SU(4) electrons at fillings 1/3, 3/5 and 11/10 of the lowest Landau level, in a square quantum well

Electrons with four degenerate flavours on the infinite plane are confined to the lowest Landau level, with ν particles per flux quantum. Lengths are in magnetic lengths ℓ, and energies in e²/ℓ. The heights z and z′ are averaged over the lowest subband of a well of width 4, with density ∝ sin²(πz/4). The pair potential is v(r) = ⟨1/√(r² + (z − z′)²)⟩, with transform v̂(k) = (2π/k)⟨exp(−k|z − z′|)⟩. We bound ε, the least interaction energy per particle less the uniform mean field, over all flavour states, in this projected model.

Bounds are rounded outwards: lower ones and their terms down, and upper ones (the trial states' energies) up. Gaps and percentages come from the printed numbers.

The guiding centres Rⱼ have a structure factor s = ⟨|Σⱼ exp(ik·Rⱼ)|²⟩/N ≥ 0, averaged over angles and without the mean density's peak. Write x = k² and [f] = ∫s f exp(−x/2) dx. A particle has on average aₘ = 2ν − 2(−1)ᵐ + [Lₘ] ≥ 0 partners of relative angular momentum m, with Laguerre's Lₘ(x). Swapping a pair's flavours gives −(−1)ᵐ, so the SU(4) generators' structure factor, also nonnegative, has moments [Lₘ]′ = 15/2 − (5/4)aₘ for even m and −15/2 + (3/4)aₘ for odd m. With U = v̂/(4π), ε = ε₀ + [U]/2, where ε₀ = −½∫U exp(−x/2) dx = −0.39275, rounded down. Since s ≥ 0, any W ≤ U has [W] ≤ [U], and any Y ≥ 0 has [Y] ≥ 0. A certificate is a W whose moment the constraints bound from below. Interval arithmetic proves each inequality for all x > 0.

ν = 1/3.
W = 0.163L₀ + 0.03L₁ = 0.193 − 0.03x ≤ U

x | 0.5 | 1 | 2 | 3 | 4 | 7 | 10 | 15
U | 0.4271 | 0.2550 | 0.1463 | 0.1037 | 0.0807 | 0.0487 | 0.0349 | 0.0238
W | 0.1780 | 0.1630 | 0.1330 | 0.1030 | 0.0730 | −0.0170 | −0.1070 | −0.2570

So [W] = 0.266 − 0.386ν + 0.163a₀ + 0.03a₁, and ε ≥ −0.39275 + 0.06866 = −0.32409.

ν = 3/5.
W = 0.114L₀ + 0.012L₁ = 0.126 − 0.012x ≤ U

x | 0.5 | 1 | 2 | 5 | 7 | 10 | 15
U | 0.4271 | 0.2550 | 0.1463 | 0.0661 | 0.0487 | 0.0349 | 0.0238
W | 0.1200 | 0.1140 | 0.1020 | 0.0660 | 0.0420 | 0.0060 | −0.0540

So [W] = 0.204 − 0.252ν + 0.114a₀ + 0.012a₁, and ε ≥ −0.39275 + 0.02640 = −0.36635.

ν = 11/10. No short certificate was found that gains much.

Upper bounds come from Hartree–Fock states with full flavours and one partly filled. Uniform occupation f of a flavour gives its particles fε₀.

State | ν = 1/3 | ν = 3/5 | ν = 11/10
uniform occupation | −0.1309 | −0.2356 | −0.3606
stripes | −0.2657 (period 4.5) | −0.3187 (period 4.3) | −0.3725 (period 6.9)
triangular Wigner crystal | −0.2881 | −0.3296 (of holes) | −0.3753
triangular crystal of 2-particle bubbles | −0.2627 | −0.3199 (of holes) | −0.3664

Optimized lower bounds follow, first from the pair constraints up to a given m, and last with one group of them left out.

Constraints | ν = 1/3 | ν = 3/5 | ν = 11/10 | Time
s ≥ 0 alone | −0.3928 | −0.3928 | −0.3928 | –
m ≤ 1 | −0.3236 | −0.3663 | −0.3928 | 0.05 s
m ≤ 3 | −0.3166 | −0.3663 | −0.3928 | 0.06 s
m ≤ 5 | −0.3166 | −0.3662 | −0.3928 | 0.06 s
m ≤ 7 | −0.3166 | −0.3659 | −0.3928 | 0.08 s
m ≤ 11 | −0.3164 | −0.3659 | −0.3928 | 0.1 s
m ≤ 15 | −0.3164 | −0.3659 | −0.3928 | 0.2 s
m ≤ 19 | −0.3164 | −0.3659 | −0.3928 | 0.2 s
m ≤ 18 without aₘ ≥ 0 | −0.3928 | −0.3928 | −0.3928 | –
m ≤ 19 without the flavour channel | −0.3164 | −0.3659 | −0.3928 | –

With gaps relative to the best trial energy:
At ν = 1/3, −0.3164 ≤ ε ≤ −0.2881 (9.8%); at maximal polarization, the pair constraints of the one partly filled flavour give ε ≥ −0.3156.
At ν = 3/5, −0.3659 ≤ ε ≤ −0.3296 (11%); at maximal polarization, the pair constraints of the one partly filled flavour give ε ≥ −0.3519.
At ν = 11/10, −0.3928 ≤ ε ≤ −0.3753 (4.7%); at maximal polarization, the pair constraints of the one partly filled flavour give ε ≥ −0.3759.

The first amplitudes at the relaxations' optima are uncertified, and 0 means under 0.0005. They're left out for ν = 11/10.

m | 0 | 1 | 2 | 3 | 4 | 5 | 6 | 7
pseudopotential Vₘ | 0.619 | 0.397 | 0.312 | 0.265 | 0.235 | 0.213 | 0.196 | 0.182
ν = 1/3: aₘ with pair constraints | 0 | 0 | 0 | 0 | 0.49 | 5.36 | 0.12 | 0
in the best trial state | 0 | 0.28 | 0 | 1.40 | 0 | 2.08 | 0 | 1.52
ν = 3/5: aₘ with pair constraints | 0 | 0 | 2.41 | 3.68 | 0 | 0 | 0 | 0
in the best trial state | 0 | 1.72 | 0 | 2.67 | 0 | 2.74 | 0 | 2.19